Spectral gap of a quantum graph with seven vertices and 13 wires

The wires are AB, AE, AF, BC, BD, BE, CF, CG, DE, DF, DG, EG, FG of length 1. The Hamiltonian is −d²/dx², with ψ continuous and outgoing slopes that add up to zero at each vertex, so λ₁ = 0. Bound the gap λ₂. Does deleting a wire raise it or lower it?

Bounds are rounded outwards (lower ones down, upper ones up). Percentages and ratios come from the printed bounds.

No single cut disconnects the graph, so rearrangement compares it with a ring of the same length 13: λ₂ ≥ 4π²/169 ≥ 0.233.

From above, take ψ linear on each wire, with A = −12, B = −9, C = 12, D = 0, E = −10, F = 9, G = 10.

wire | ℓ | ∫ψ′² | ∫ψ | ∫ψ²
AB | 1 | 9 | −21/2 | 111
AE | 1 | 4 | −11 | 364/3
AF | 1 | 441 | −3/2 | 39
BC | 1 | 441 | 3/2 | 39
BD | 1 | 81 | −9/2 | 27
BE | 1 | 1 | −19/2 | 271/3
CF | 1 | 9 | 21/2 | 111
CG | 1 | 4 | 11 | 364/3
DE | 1 | 100 | −5 | 100/3
DF | 1 | 81 | 9/2 | 27
DG | 1 | 100 | 5 | 100/3
EG | 1 | 400 | 0 | 100/3
FG | 1 | 1 | 19/2 | 271/3
all | 13 | 1672 | 0 | 2632/3

Its mean is zero, so λ₂ ≤ 1672/(2632/3) = 627/329 ≤ 1.906.

On all such functions, ∫ψ′² − 1.8∫ψ² has the diagonal (1.2, 1.6, 1.2, 1.6, 1.6, 1.6, 1.6) and the off-diagonals −1.3 for ℓ = 1. Of its pivots 1.20, 0.192, −7.62, 2.99, 5.37, 1.42, 0.763, one is negative, so these functions' gap exceeds 1.8. The rest of a general ψ vanishes at the vertices, adds its energy without a cross term, and costs at least π². By Cauchy–Schwarz, 1/λ₂ ≤ 1/1.8 + 1/π², so λ₂ ≥ 1.522. Dividing the wires into equal elements, the same two arguments give:

length | nodes | lower | upper | width/upper | time
1 | 7 | 1.59 | 1.91 | 17% | 1 ms
1/2 | 20 | 1.651 | 1.724 | 4.2% | 1 ms
1/4 | 46 | 1.661 | 1.680 | 1.1% | 2 ms
1/8 | 98 | 1.6641 | 1.6686 | 0.27% | 6 ms

On a wire of length ℓ, a solution of energy k² is fixed by its end values, which allows an exact count. The number of levels below k² is Σ⌊kℓ/π⌋ plus the number of negative Gaussian pivots of the vertex matrix with diagonal Σ cot kℓ and off-diagonals −1/sin kℓ.

Here every kℓ is below π, so only the pivots count.

k | pivots, A to G | count
1.2903 | 0.864, −0.101, 11.6, 1.95, 3.52, 0.865, 0.00033 | 1
1.2904 | 0.864, −0.102, 11.5, 1.95, 3.52, 0.864, −0.0020 | 2

The count alone gives 1.66487 ≤ λ₂ ≤ 1.66514, and its lower bound is 7.1 times the first one.

Deleting a wire removes both a connection and some length. The same count is repeated for each wire.

deleted | trial ψ at its vertices | new λ₂ ≥ | new λ₂ ≤ | change of midpoint
AF | −12, 9 | 1.1553 | 1.1554 | −31%
BC | −9, 12 | 1.1553 | 1.1554 | −31%
EG | −10, 10 | 1.2412 | 1.2413 | −25%
DE | 0, −10 | 1.5152 | 1.5153 | −9.0%
DG | 0, 10 | 1.5152 | 1.5153 | −9.0%
BD | −9, 0 | 1.4583 | 1.4584 | −12%
DF | 0, 9 | 1.4583 | 1.4584 | −12%
AB | −12, −9 | 1.7374 | 1.7375 | +4.4%
CF | 12, 9 | 1.7374 | 1.7375 | +4.4%
AE | −12, −10 | 1.6288 | 1.6289 | −2.2%
CG | 12, 10 | 1.6288 | 1.6289 | −2.2%
BE | −9, −10 | 1.7728 | 1.7729 | +6.5%
FG | 9, 10 | 1.7728 | 1.7729 | +6.5%

Among these, the largest rise is 6.5%, for BE or FG, and the largest fall is 31%, for AF or BC.